Replacing the long-range repulsion in an 11-dot piece of the square lattice by a short-range lower bound

The dots, with one orbital each, lie on a square grid:

 1   2   3
 4   5   6
 7   8   9  10
        11

The 14 nearest-neighbour bonds are 1–2–3, 4–5–6, 7–8–9–10, 1–4, 2–5, 3–6, 4–7, 5–8, 6–9 and 9–11. The Hamiltonian is H = −t Σ hᵢⱼ + U Σ nᵢ↑nᵢ↓ + Σ Vᵢⱼnᵢnⱼ, where hᵢⱼ = Σσ (c†ᵢσ cⱼσ + h.c.) hops along a bond. Here t = 1 and U = 6, so energies are in units of t. The last sum has each pair of dots once. At r spacings apart, Vᵢⱼ is 3/r rounded to 0.01.

E₀ is the lowest energy of this finite extended Hubbard model with three electrons. How much of the repulsion can a short-range model keep, while staying below it as an operator?

Bounds are rounded outwards (lower ones down, upper ones up), and the uniform repulsion W is rounded down. Errors come from the printed numbers.

Up to one-body terms the repulsion is ½Σᵢⱼ Vᵢⱼnᵢnⱼ, with Vᵢᵢ = U. Some of its rows are:
dot 1: 6.00, 3.00, 1.50, 3.00, 2.12, 1.34, 1.50, 1.34, 1.06, 0.83, 0.83
dot 2: 3.00, 6.00, 3.00, 2.12, 3.00, 2.12, 1.34, 1.50, 1.34, 1.06, 0.95
dot 3: 1.50, 3.00, 6.00, 1.34, 2.12, 3.00, 1.06, 1.34, 1.50, 1.34, 1.00
dot 5: 2.12, 3.00, 2.12, 3.00, 6.00, 3.00, 2.12, 3.00, 2.12, 1.34, 1.34
dot 6: 1.34, 2.12, 3.00, 1.50, 3.00, 6.00, 1.34, 2.12, 3.00, 2.12, 1.50
dot 9: 1.06, 1.34, 1.50, 1.34, 2.12, 3.00, 1.50, 3.00, 6.00, 3.00, 3.00

Put xᵢ = nᵢ − ρᵢ, with ρ = (0.33, 0.34, 0.23, 0.34, 0.26, 0.17, 0.23, 0.17, 0.41, 0.26, 0.26) rounded from the symmetry-averaged density of H's numerical ground state and adjusted so that Σxᵢ = 0; all eigenvalues below are on such neutral vectors. If V − W is positive semidefinite on them, dropping ½x·(V − W)x can only lower the energy. This is Onsager's argument, and it leaves the repulsion W and a one-body potential. The simpler model's ground state, tried in the full H, also gives an upper bound. A uniform on-site W can be as large as V's least eigenvalue, 1.601, whose charge pattern is (0.22, −0.33, 0.24, −0.33, 0.49, −0.36, 0.24, −0.36, 0.33, −0.06, −0.06). With W = 1.6, the dropped term's mean in H's numerical ground state is spread over V's eigenvectors as follows.

eigenvalue v | ⟨x²⟩ along it | ½(v − 1.6)⟨x²⟩
1.601 | 0.2685 | 0.0001
2.176 | 0.3310 | 0.095
2.344 | 0.2429 | 0.090
2.929 | 0.2767 | 0.184
3.084 | 0.2540 | 0.188
3.858 | 0.2362 | 0.267
3.964 | 0.2469 | 0.292
5.173 | 0.1613 | 0.288
7.188 | 0.1340 | 0.374
8.919 | 0.0658 | 0.241

A small semidefinite program then chooses, for each of three ranges, a W that is positive semidefinite on neutral vectors and makes that mean nearly least, and V − W ⪰ 0 is checked exactly after rounding. The table has one entry of each symmetry class where some W isn't 0.

dot or pair | V | W on-site | W up to one bond | W up to two bonds
1 | 6.00 | 2.62 | 3.70 | 4.91
2 | 6.00 | 1.12 | 3.35 | 4.27
3 | 6.00 | 2.49 | 4.28 | 4.27
5 | 6.00 | 1.55 | 2.65 | 3.98
6 | 6.00 | 1.13 | 2.61 | 4.24
9 | 6.00 | 1.16 | 3.79 | 4.55
10 | 6.00 | 3.73 | 3.39 | 4.65
1–2 | 3.00 | 0 | 0.84 | 1.67
2–3 | 3.00 | 0 | 1.13 | 1.45
2–5 | 3.00 | 0 | 0.54 | 1.18
3–6 | 3.00 | 0 | 0.78 | 1.32
5–6 | 3.00 | 0 | 0.22 | 1.17
6–9 | 3.00 | 0 | 0.68 | 1.55
9–10 | 3.00 | 0 | 0.97 | 1.73
1–3 | 1.50 | 0 | 0 | 0.32
1–5 | 2.12 | 0 | 0 | 0.60
2–4 | 2.12 | 0 | 0 | 0.47
2–6 | 2.12 | 0 | 0 | 0.44
2–8 | 1.50 | 0 | 0 | −0.07
3–5 | 2.12 | 0 | 0 | 0.45
3–9 | 1.50 | 0 | 0 | 0.14
5–9 | 2.12 | 0 | 0 | 0.52
6–8 | 2.12 | 0 | 0 | 0.56
6–10 | 2.12 | 0 | 0 | 0.81
6–11 | 1.50 | 0 | 0 | 0.36
10–11 | 2.12 | 0 | 0 | 0.97

Each interacting model's energy is certified by Cholesky factorization in every spin sector, in about 0.03 s. The best determinant found gives −1.505, which is 0.309 above the last row's upper bound. Errors are measured from that bound, as shares of this correlation energy.

W | largest eigenvalue of V − W | dropped term's mean in H's state | Σ⟨nᵢ↑nᵢ↓⟩ in the simpler model | E₀ ≥ | E₀ ≤ | lower bound's error
none (Hartree) | 8.92 | 3.794 | 0.17 | −6.007 | −1.126 | 1357%
uniform on-site | 7.32 | 2.019 | 0.10 | −4.051 | −1.500 | 724%
on-site | 6.84 | 1.579 | 0.11 | −3.640 | −1.472 | 591%
up to one bond | 4.02 | 0.578 | 0.06 | −2.446 | −1.749 | 205%
up to two bonds | 1.13 | 0.164 | 0.05 | −1.984 | −1.809 | 55%
all of V | 0.00 | 0.000 | 0.04 | −1.815 | −1.814 | –

Cutting V off in the fluctuations x, while keeping the one-body potential, isn't safe. Taking U alone or U and the bonds' Vᵢⱼ as W leaves least eigenvalues of −4.40 and −3.50 in V − W, and gives energies of about 0.934 and −1.287, both above E₀.